Proving Temple's hypothesis for ¹Σ⁺, ³Σ⁺ and ³Π in BeLiH⁶⁺ (line with spacings R and 3R/2, R = 1 bohr)

Two electrons move in the continuum around fixed nuclei: Be, Li and H lie on a line in that order, with spacings R and 3R/2, where R = 1. In atomic units Ĥ = h₁ + h₂ + 1/r₁₂, with h = −∇²/2 − 4/r_Be − 3/r_Li − 1/r_H. Energies omit the nuclear repulsion, 12/1 + 3/1.5 + 4/2.5 = 15.6. The point group is C∞v, of whose rotations about the z axis only multiples of 45° are used to sort the states. In each of the sectors ¹Σ⁺ (totally symmetric), ³Σ⁺ and ³Π (transforming like x), the levels are E₀ ≤ E₁ ≤ …, with each multiplet counted once. How much repulsion must a bound on E₁ keep for Temple's inequality to bound E₀?

Bounds are rounded outwards (lower ones and ρ down, upper ones up). Gaps and widths come from the printed numbers, and the gaps are rounded up.

For a normalized ψ of K symmetrized correlated Gaussians, λ = ⟨Ĥ⟩ is an upper bound and r = (Ĥ − λ)ψ is the residual. If λ < ρ ≤ E₁, then (Ĥ − E₀)(Ĥ − ρ) ≥ 0, which gives Temple's E₀ ≥ λ − ‖r‖²/(ρ − λ). Even with half its kinetic energy, h is certified to stay above −22. So with T the electrons' kinetic energy and any s > 0, Ĥ + c ≥ (T + s)/2 for c = 44 + s/2. Dividing the product by Ĥ + c discounts the residual's short wavelengths, and gives the weighted bound E₀ ≥ λ − μ(ρ + c)/(ρ − λ) for a certified μ ≥ 2⟨r|(T + s)⁻¹|r⟩. Both norms are rounded up far enough to cover the rounding of λ.

The states of h below −2.47 are counted by the eigenvalues above 1 of its Birman–Schwinger kernel. Expanding that in 1518 Sturmians, with a bound on the rest, shows that eigenvalue number 15 is at most 0.956, so there are only 14: 6×σ + 3×π + δ. Gaussian orbitals |i⟩ approximate those, and 3×σ + 2×π more, marked °, allow for correlation. Bounds on their residuals prove h ≥ Σ eᵢ|i⟩⟨i| − 2.47(1 − P), where P projects on all 21. These are the main ones used below, with their radius about the centre of charge, their mean inverse distance from each kind of centre (which shows where they sit) and their e:

orbital | √⟨r²⟩ | ⟨1/r_Be⟩ | ⟨1/r_Li⟩ | ⟨1/r_H⟩ | e
1σ | 0.746 | 3.74 | 1.22 | 0.42 | −11.586
2σ | 0.647 | 1.43 | 3.00 | 0.63 | −8.675
1π | 1.10 | 1.13 | 1.03 | 0.47 | −5.002
3σ | 1.52 | 0.82 | 0.93 | 0.84 | −4.318
4σ | 1.5 | 1.07 | 0.85 | 0.67 | −4.034
5σ | 1.6 | 0.91 | 1.01 | 0.52 | −3.590
2π | 1.5 | 0.81 | 0.83 | 0.56 | −3.350
3π | 2.3 | 0.58 | 0.59 | 0.39 | −2.602
6σ | 2.1 | 0.65 | 0.71 | 1.00 | −2.592
7σ° | 1.3 | 1.69 | 1.81 | 0.51 | −1.919
4π° | 1.3 | 1.60 | 1.11 | 0.49 | −1.438
9σ° | 1.4 | 2.35 | 1.44 | 0.53 | −1.044

Without repulsion a configuration has its bare energy, the sum of its e. A state with an electron outside P is only known to lie above −11.586 − 2.47 = −14.056, a ceiling on every bound from these orbitals. Bazley's projection restores part of the repulsion: by Cauchy–Schwarz, 1/r₁₂ is at least the operator that is (Q r₁₂ Q)⁻¹ on a set Q of configurations and 0 elsewhere, so that replacement lowers every level. A bound is set either by an eigenvalue of the matrix inside Q or by something left outside. Q starts from the lowest two configurations. Each later step adds the lowest one outside if that holds the bound down, and otherwise the one that gains most at that step. The first few give a certificate: with their bare energies D on a diagonal and a rounded matrix M ≥ Q r₁₂ Q, completing squares in D + M⁻¹ − x leaves as many negative ones as there are eigenvalues below x. That is done with the exact M⁻¹ and shown rounded, without terms under 0.0005, and rounding M and x can leave it a little below the table's row for the same configurations. The conclusions use each table's last row, and not these short certificates. Each table also shows how far below λ the two bounds on E₀ fall with that ρ, rounded up.

¹Σ⁺ has 9·10/2 (σ⊗σ) + 5·6/2 (π⊗π) + 1·2/2 (δ⊗δ) = 61 configurations. With K = 256 (53 s), λ = −21.0827202, ‖r‖² = 1.09, s = 10, c = 49 and μ = 3.93×10⁻⁶.

added to Q | its bare energy | ρ set by | ρ | ρ − λ | Temple gap | weighted gap
nothing |  | 1σ 2σ | −20.261 | 0.8217202 | 1.33 | 0.0001375
(1σ)² | −11.586 − 11.586 = −23.172 | 1σ 2σ | −20.261 | 0.8217202 | 1.33 | 0.0001375
1σ 2σ | −11.586 − 8.675 = −20.261 | Q's matrix | −19.052 | 2.0307202 | 0.537 | 0.0000580
1σ 4σ | −11.586 − 4.034 = −15.620 | Q's matrix | −19.026 | 2.0567202 | 0.530 | 0.0000573
1σ 9σ° | −11.586 − 1.044 = −12.630 | Q's matrix | −18.999 | 2.0837202 | 0.524 | 0.0000566
1σ 6σ | −11.586 − 2.592 = −14.178 | Q's matrix | −18.964 | 2.1187202 | 0.515 | 0.0000558
1σ 3σ | −11.586 − 4.318 = −15.904 | Q's matrix | −18.939 | 2.1437202 | 0.509 | 0.0000552
all 61 |  | Q's matrix | −18.848 | 2.2347202 | 0.488 | 0.0000531

Dropping the repulsion already gives ρ > λ. For the first three, with x = −19.027:

rows of M | rows of M⁻¹, to four decimals | diagonal of D + M⁻¹ − x
0.604  −0.170  −0.103 | 1.7818  0.3553  0.1536 | −2.3632
−0.170  0.907  −0.126 | 0.3553  1.1865  0.1252 | −0.0475
−0.103  −0.126  1.486 | 0.1536  0.1252  0.6942 | 4.1012

The quadratic form is about 4.101(v₃ + 0.037v₁ + 0.031v₂)² − 2.369(v₁ − 0.148v₂)² + 0.0006v₂². Outside Q nothing is below (2σ)² at −17.350, so E₁ ≥ −19.027, against the table's −19.026.

³Σ⁺ has 9·8/2 (σ⊗σ) + 5·4/2 (π⊗π) = 46 configurations. With K = 256 (45 s), λ = −19.2572845, ‖r‖² = 0.893, s = 10, c = 49 and μ = 4.41×10⁻⁶.

added to Q | its bare energy | ρ set by | ρ | ρ − λ | Temple gap | weighted gap
nothing |  | 1σ 3σ | −15.904 | 3.3532845 | 0.267 | 0.0000436
1σ 2σ | −11.586 − 8.675 = −20.261 | 1σ 3σ | −15.904 | 3.3532845 | 0.267 | 0.0000436
1σ 3σ | −11.586 − 4.318 = −15.904 | 1σ 4σ | −15.620 | 3.6372845 | 0.246 | 0.0000405
1σ 4σ | −11.586 − 4.034 = −15.620 | Q's matrix | −15.301 | 3.9562845 | 0.226 | 0.0000376
1σ 6σ | −11.586 − 2.592 = −14.178 | Q's matrix | −15.286 | 3.9712845 | 0.225 | 0.0000375
1σ 7σ° | −11.586 − 1.919 = −13.505 | Q's matrix | −15.273 | 3.9842845 | 0.225 | 0.0000374
1σ 9σ° | −11.586 − 1.044 = −12.630 | Q's matrix | −15.266 | 3.9912845 | 0.224 | 0.0000373
all 46 |  | Q's matrix | −15.243 | 4.0142845 | 0.223 | 0.0000371

Dropping the repulsion already gives ρ > λ. For the first three, with x = −15.302:

rows of M | rows of M⁻¹, to four decimals | diagonal of D + M⁻¹ − x
1.104  −0.142  0.096 | 0.9195  0.0729  −0.0496 | −4.0395
−0.142  1.663  −0.187 | 0.0729  0.6156  0.0719 | 0.0136
0.096  −0.187  1.504 | −0.0496  0.0719  0.6770 | 0.3590

The quadratic form is about −4.040(v₁ − 0.018v₂ + 0.012v₃)² + 0.360(v₃ + 0.197v₂)² + 0.0009v₂². Outside Q nothing is below 1σ 5σ at −15.176, so E₁ ≥ −15.302, against the table's −15.301.

³Π has 9·5 (σ⊗π) + 5·1 (π⊗δ) = 50 configurations. With K = 256 (85 s), λ = −15.617828, ‖r‖² = 1.15, s = 10, c = 49 and μ = 3.29×10⁻⁵. This ψ also reaches ³Φ, which Bazley's bound puts above −14.056.

added to Q | its bare energy | ρ set by | ρ | ρ − λ | Temple gap | weighted gap
nothing |  | 1σ 2π | −14.936 | 0.681828 | 1.69 | 0.001644
1σ 1π | −11.586 − 5.002 = −16.588 | 1σ 2π | −14.936 | 0.681828 | 1.69 | 0.001644
1σ 2π | −11.586 − 3.350 = −14.936 | Q's matrix | −14.296 | 1.321828 | 0.871 | 0.000864
1σ 4π° | −11.586 − 1.438 = −13.024 | Q's matrix | −14.252 | 1.365828 | 0.842 | 0.000838
2σ 1π | −8.675 − 5.002 = −13.677 | Q's matrix | −14.251 | 1.366828 | 0.842 | 0.000837
1π 4σ | −5.002 − 4.034 = −9.036 | Q's matrix | −14.250 | 1.367828 | 0.841 | 0.000836
3σ 2π | −4.318 − 3.350 = −7.668 | Q's matrix | −14.249 | 1.368828 | 0.841 | 0.000836
all 50 |  | Q's matrix | −14.240 | 1.377828 | 0.835 | 0.000831

Dropping the repulsion already gives ρ > λ. For the first three, with x = −14.253:

rows of M | rows of M⁻¹, to four decimals | diagonal of D + M⁻¹ − x
1.166  −0.177  −0.079 | 0.8833  0.1246  0.1002 | −1.4517
−0.177  1.604  −0.434 | 0.1246  0.7065  0.2560 | 0.0235
−0.079  −0.434  1.236 | 0.1002  0.2560  0.9054 | 2.1344

The quadratic form is about 2.134(v₃ + 0.047v₁ + 0.120v₂)² − 1.456(v₁ − 0.077v₂)² + 0.0015v₂². Outside Q nothing is below 1σ 3π at −14.188, so E₁ ≥ −14.253, against the table's −14.252.

Below, E₀ is enclosed by λ and the smallest gap. Separate Ritz calculations bound E₁ from above. The width of E₀'s enclosure is given relative to the ionization energy (the ion's ground energy, from a separate trial function, less this level's upper bound: −11.582 + 21.082 = 9.500 for ¹Σ⁺, −11.582 + 19.257 = 7.675 for ³Σ⁺, −11.582 + 15.617 = 4.035 for ³Π).

sector | leading configurations of E₀ → E₁ (uncertified) | E₀ | width | E₁ | E₁ − E₀
¹Σ⁺ | (1σ)² (94%) → 1σ 2σ (93%) | [−21.0827733, −21.0827202] | 0.00056% | [−18.848, −18.699] | [2.234, 2.384]
³Σ⁺ | 1σ 2σ (over 99%) → 1σ 3σ (90%) | [−19.2573216, −19.2572845] | 0.00048% | [−15.243, −15.224] | [4.014, 4.034]
³Π | 1σ 1π (98%) → 1σ 2π (98%) | [−15.618659, −15.617828] | 0.021% | [−14.24, −14.182] | [1.377, 1.437]

The second Ritz value of ψ's Gaussians, −15.188 in ³Σ⁺, is above E₁ and would be a false ρ. The lowest triplet is ³Σ⁺, as the same methods give ³Π ≥ −15.618659 and at least −14.056 in every other sector.